Handy–Bessis bounds for the well x¹⁰ − x⁸ − 0.25x⁶ + 10x²

A particle on the whole line has H = p² + V, with V = x¹⁰ − x⁸ − 0.25x⁶ + 10x² and ħ = 2m = 1. Bound the lowest level, E₀.

Bounds, including derived ones, are rounded outwards (lower ones down, upper ones up). Widths come from the printed numbers.

The lowest state has no node, so μₜ = ∫xᵗψ dx are the moments of a positive measure. For a test function h, (H − E)h = R with
  R = −h″ + (x¹⁰ − x⁸ − 0.25x⁶ + 10x² − E)h.
At E = E₀, ∫Rψ dx = 0. Taking h = xᵗ for even t gives
  μₜ₊₁₀ − μₜ₊₈ − 0.25μₜ₊₆ + 10μₜ₊₂ − Eμₜ − t(t − 1)μₜ₋₂ = 0
With μ₀ = 1, in terms of E, μ₂, μ₄, μ₆ and μ₈,
  μ₁₀ = E − 10μ₂ + 0.25μ₆ + μ₈
  μ₁₂ = 2 + E − 10μ₂ + Eμ₂ − 10μ₄ + 0.25μ₆ + 1.25μ₈
  μ₁₄ = (32 + 20E − 8μ₂ + 16Eμ₂ − 160μ₄ + 16Eμ₄ − 155μ₆ + 24μ₈)/16
  μ₁₆ = (40 + 24E − 48μ₂ + 20Eμ₂ + 280μ₄ + 16Eμ₄ − 154μ₆ + 16Eμ₆ − 131μ₈)/16
  μ₁₈ = (192 − 524E + 6200μ₂ + 96Eμ₂ + 960μ₄ + 80Eμ₄ + 2653μ₆ + 64Eμ₆ − 1140μ₈ + 64Eμ₈)/64

Their Hankel matrix must be positive. For instance,
  μ₆μ₁₀ − μ₈² = Eμ₆ − 10μ₂μ₆ + 0.25μ₆² + μ₆μ₈ − μ₈² ≥ 0
  μ₈μ₁₂ − μ₁₀² = (−16E² + 320Eμ₂ − 8Eμ₆ + 32μ₈ − 16Eμ₈ − 1600μ₂² + 80μ₂μ₆ + 160μ₂μ₈ + 16Eμ₂μ₈ − 160μ₄μ₈ − μ₆² − 4μ₆μ₈ + 4μ₈²)/16 ≥ 0
Where that fails, some h has R > 0, which the integral above forbids at E₀. At E = 1.5,
  h = x⁴ − 3x² + 3.5
  h″ = 12x² − 6
  R = x¹⁴ − 4x¹² + 6.25x¹⁰ − 2.75x⁸ + 9.125x⁶ − 31.5x⁴ + 27.5x² + 0.75
R is positive, with minimum 0.75 at x = 0. As h > 0 too, the local energy E + R/h exceeds E, and E₀ > 1.5 (Barta).
At E = 4,
  h = x⁶ − 5x⁴ + 9x² − 5.3
  h″ = 30x⁴ − 60x² + 18
  R = x¹⁶ − 6x¹⁴ + 13.75x¹² − 13.05x¹⁰ + 13.05x⁸ − 52.675x⁶ + 80x⁴ − 29x² + 3.2
R is positive, with minimum 0.15 at x ≈ ±0.480. Here h changes sign at x ≈ ±1.09. Kept only where h < 0, so that hR < 0, the test function is a trial state of energy below E, so E₀ < 4.
The table has the best bounds found as more moments are used, each with an exactly checked h. Diagonalization guides the search for E. The interval's width is relative to the first excitation energy, E₁ − E₀ ≈ 6.42.

moments up to | largest parity block | E₀ | width | seconds
x¹⁰ | 3 | ≥ −0.1 | — | 0.02
x¹² | 4 | ≥ −0.1 | — | 0.02
x¹⁴ | 4 | ≥ 1.9 | — | 0.02
x¹⁶ | 5 | [1.9, 3.9] | 0.31 | 0.03
x²⁰ | 6 | [3.00, 3.197] | 0.031 | 0.04
x²⁴ | 7 | [3.157, 3.1643] | 0.0011 | 0.05
x²⁸ | 8 | [3.1617, 3.16270] | 1.6×10⁻⁴ | 0.06
x³² | 9 | [3.16248, 3.16261] | 2.0×10⁻⁵ | 0.07
x⁴⁰ | 11 | [3.1625446, 3.1625471] | 3.9×10⁻⁷ | 0.09

Any positive factor may multiply both the measure and the test function, which changes the recursion. With moments up to x²⁰, and factors scaled to the diagonalized state's size:

factor | E₀ | width
exp(−0.7x²) | [3.1593, 3.173] | 0.0021
exp(−2x²) | [3.149, 3.1660] | 0.0026
exp(−4x²) | [3.152, 3.26] | 0.017
exp(−0.7x⁴) | [3.01, 3.212] | 0.031
exp(−2x⁴) | ≤ 3.29 | —
exp(−5x⁴) | ≤ 3.7 | —

With the factor exp(−0.7x²),
  R = −h″ + 2.8xh′ + (x¹⁰ − x⁸ − 0.25x⁶ + 8.04x² + 1.4 − E)h
  μₜ₊₁₀ − μₜ₊₈ − 0.25μₜ₊₆ + 8.04μₜ₊₂ + [1.4(2t + 1) − E]μₜ − t(t − 1)μₜ₋₂ = 0
At E = 3.153,
  h = x⁸ − 7x⁶ + 23x⁴ − 51.5x² + 58.6
  h′ = 8x⁷ − 42x⁵ + 92x³ − 103x
  h″ = 56x⁶ − 210x⁴ + 276x² − 103
  R = x¹⁸ − 8x¹⁶ + 29.75x¹⁴ − 72.75x¹² + 112.39x¹⁰ − 81.358x⁸ + 8.941x⁶ + 13.221x⁴ − 2.9765x² + 0.2742
R is positive, with minimum 0.11 at x ≈ ±0.338. Also h > 0, so E₀ > 3.153.
At E = 3.23,
  h = x⁶ − 4x⁴ + 9.8x² − 10.8
  h′ = 6x⁵ − 16x³ + 19.6x
  h″ = 30x⁴ − 48x² + 19.6
  R = x¹⁶ − 5x¹⁴ + 13.55x¹² − 19.6x¹⁰ + 16.39x⁸ − 14.49x⁶ + 11.312x⁴ − 1.886x² + 0.164
R is positive, with minimum 0.075 at x ≈ ±0.316. Here h changes sign at x ≈ ±1.36, so E₀ < 3.23.

moments up to | E₀ with this factor | width | seconds
x¹⁰ | ≥ 1.3 | — | 0.02
x¹² | [1.3, 4.3] | 0.47 | 0.03
x¹⁴ | [2.95, 4.3] | 0.21 | 0.03
x¹⁶ | [2.95, 3.212] | 0.041 | 0.04
x²⁰ | [3.1593, 3.173] | 0.0021 | 0.04
x²⁴ | [3.1603, 3.1633] | 4.7×10⁻⁴ | 0.05
x²⁸ | [3.16246, 3.16279] | 5.1×10⁻⁵ | 0.06
x³² | [3.16246, 3.162560] | 1.6×10⁻⁵ | 0.08
x⁴⁰ | [3.1625428, 3.16254581] | 4.7×10⁻⁷ | 0.1

Together, these bounds put E₀ in [3.1625446, 3.16254581].

Perturbation theory about the oscillator 16x², whose lowest state is exp(−2x²), multiplies that state by 1 + h₁ + h₂ + …, with
  h₁ = (123555x² + 900x⁴ + 960x⁶ − 640x⁸ − 4096x¹⁰)/327680
Its partial sums, of the terms as rounded, compare with the best bounds on E₀ as follows.

order | energy term | sum | (sum − nearer bound)/(E₁ − E₀)
0 and 1 | ≈ 3.2459 | 3.2459 | 0.013
2 | ≈ −0.0707 | 3.1752 | 0.0020
3 | ≈ 0.0020 | 3.1772 | 0.0023
4 | ≈ −0.2895 | 2.8877 | −0.043
5 | ≈ 14.3617 | 17.2494 | 2.2
6 | ≈ −1503.6439 | −1486.3945 | −230

Let E* be the lowest level for odd states. With test functions x exp(−0.7x²) h,
  R = −h″ + (2.8x − 2x⁻¹)h′ + (x¹⁰ − x⁸ − 0.25x⁶ + 8.04x² + 4.2 − E)h
  μₜ₊₁₀ − μₜ₊₈ − 0.25μₜ₊₆ + 8.04μₜ₊₂ + [1.4(2t + 3) − E]μₜ − t(t + 1)μₜ₋₂ = 0
  μ₁₀ = −4.2 + E − 8.04μ₂ + 0.25μ₆ + μ₈
  μ₁₂ = 1.8 + E − 17.84μ₂ + Eμ₂ − 8.04μ₄ + 0.25μ₆ + 1.25μ₈
  μ₁₄ = (300 + 500E + 60μ₂ + 400Eμ₂ − 9376μ₄ + 400Eμ₄ − 3091μ₆ + 600μ₈)/400
At E = 9.54,
  h = x⁸ − 6.4x⁶ + 20.4x⁴ − 45.7x² + 51
  h′ = 8x⁷ − 38.4x⁵ + 81.6x³ − 91.4x
  h″ = 56x⁶ − 192x⁴ + 244.8x² − 91.4
  R = x¹⁸ − 7.4x¹⁶ + 26.55x¹⁴ − 64.5x¹² + 99.64x¹⁰ − 73.971x⁸ + 5.922x⁶ + 20.916x⁴ − 9.842x² + 1.86
R is positive, with minimum 0.16 at x ≈ ±0.980. Also h > 0, so E* > 9.54.
At E = 10,
  h = x⁶ − 8x⁴ + 27x² − 32
  h′ = 6x⁵ − 32x³ + 54x
  h″ = 30x⁴ − 96x² + 54
  R = x¹⁶ − 9x¹⁴ + 34.75x¹² − 57x¹⁰ + 33.29x⁸ − 45.32x⁶ + 131.88x⁴ − 102.68x² + 23.6
R is positive, with minimum 0.34 at x ≈ ±0.709. Here h changes sign at x ≈ ±1.52, so E* < 10.
Moments up to x⁴⁰ put E* in [9.585878, 9.585900], and E* − E₀ in [6.4233321, 6.4233554].